One electron on the bare nuclei of CH₅NS (SMILES NCS)

The 8 nuclei of CH₅NS are fixed by this idealized Z-matrix, in bohr and degrees:
N1
C2 N1 2.75
S3 C2 3.4 N1 109
H4 N1 1.95 C2 108 S3 55
H5 N1 1.95 C2 108 S3 −55
H6 C2 2.05 N1 110 H4 175
H7 C2 2.05 N1 110 H4 −65
H8 S3 2.55 C2 96 N1 180
One nonrelativistic electron in ℝ³ has H = −½Δ − Σ Zᵢ/rᵢ in atomic units. We enclose the deepest levels of this ion, CH₅NS³³⁺.

Bounds are rounded outwards (lower ones down, upper ones up). Percentages come from the printed numbers.

Near a nucleus Z, the other 7 attract by Φ + U₁ + U₂ + …, where the multipole Uₗ has the angular mean square (Mₗrˡ)²/(2l+1), so M₁ is the field. Its 1s level should be near e = −Z²/2 − Φ. Distances are shown rounded, but all sums use them unrounded.
S3: Φ = 7/5.02 + 6/3.4 + 2×1/5.18 + 2×1/4.52 + 1/2.55 ≈ 4.380, so e ≈ −132.380. The fields, 0.52 from C2, 0.28 from N1, 0.15 from H8, 0.049 from H6 and 3 more, combine to M₁ = 0.879; M₂ = 0.196 and M₃ = 0.060.

Cutting space into disjoint balls and their exterior, with Neumann conditions, lowers every level. For a nucleus alone in a ball of radius d, the slopes of hydrogen's regular s and p solutions at Zd give floors, in units of Z²: S (d = 1) has its first two levels above −0.501×256 and −0.126×256; N (d = 0.7) has no level under −0.508×49; C (d = 0.7) has no level under −0.522×36; H (d = 0.6) has no level under −2.557. In S3's ball the others attract by at most Σ Z/(distance − 1) ≈ 7/4.02 + 6/2.4 + 2×1/4.18 + 2×1/3.52 + 1/1.55, which rounds up to 6.0. The exterior's potential is harmonic, so it is lowest on some ball's surface. For each ball, here are that attraction, the floors under its first two levels, and the floor under the potential on its surface.
ball | others | first | second | surface
N1 | 9.1 | −34.0 | – | −19.1
C2 | 11.8 | −30.6 | – | −20.4
S3 | 6.0 | −134.3 | −38.3 | −22.0
H8 (the worst H) | 11.7 | −14.3 | – | −13.4
So at most one level lies under ρ = −38.3, set by S3's second level, and the ground energy is at least −134.3, against −578 for the united atom. The balls tried give no ρ a full hartree above the 1s levels of C and N, so those aren't enclosed.

With that count, Temple's lower bound lies about σ²/(−38.3 − e) under the energy of a trial function with variance σ². A plain 1s has σ² ≈ M₁²/Z² + 9M₂²/2Z⁴ + 45M₃²/Z⁶. The factor 1 + Σ Uₗ(1/(lZ²) + r/((l+1)Z)), over l ≤ L, cancels those multipoles and gains about 9M₁²/4Z⁴ + 15M₂²/2Z⁶ + 525M₃²/8Z⁸.
S3: σ² ≈ 0.879²/256 + 0.196²/14564 + 0.060²/372827 ≈ 0.0030, and with every remainder bounded it is at most 0.0031, costing 0.0031/94.1 = 3.3×10⁻⁵. Polarizing gains 2.7×10⁻⁵ + 1.7×10⁻⁸ + 5.5×10⁻¹¹, and leaves σ² ≤ 2.8×10⁻⁶, 1.6×10⁻⁸, 5.2×10⁻⁹ for L = 1, 2, 3.

Temple's and Ritz's bounds take 80 ms of interval arithmetic. The table has the level's enclosure without polarization, its widths before rounding as L grows, and the best enclosure.
level | near | L=0 | widths at L=1, 2, 3 | best | width/Φ
1 | S3 | [−132.379984, −132.379950] | 3×10⁻⁸, 2×10⁻¹⁰, 6×10⁻¹¹ | [−132.379977421, −132.379977420] | 2×10⁻⁸%

To more digits S3's e is in [−132.3799509, −132.3799508], so level 1 lies between 2.65×10⁻⁵ and 2.67×10⁻⁵ below it. The balls' −134.3 was 1.5% too low.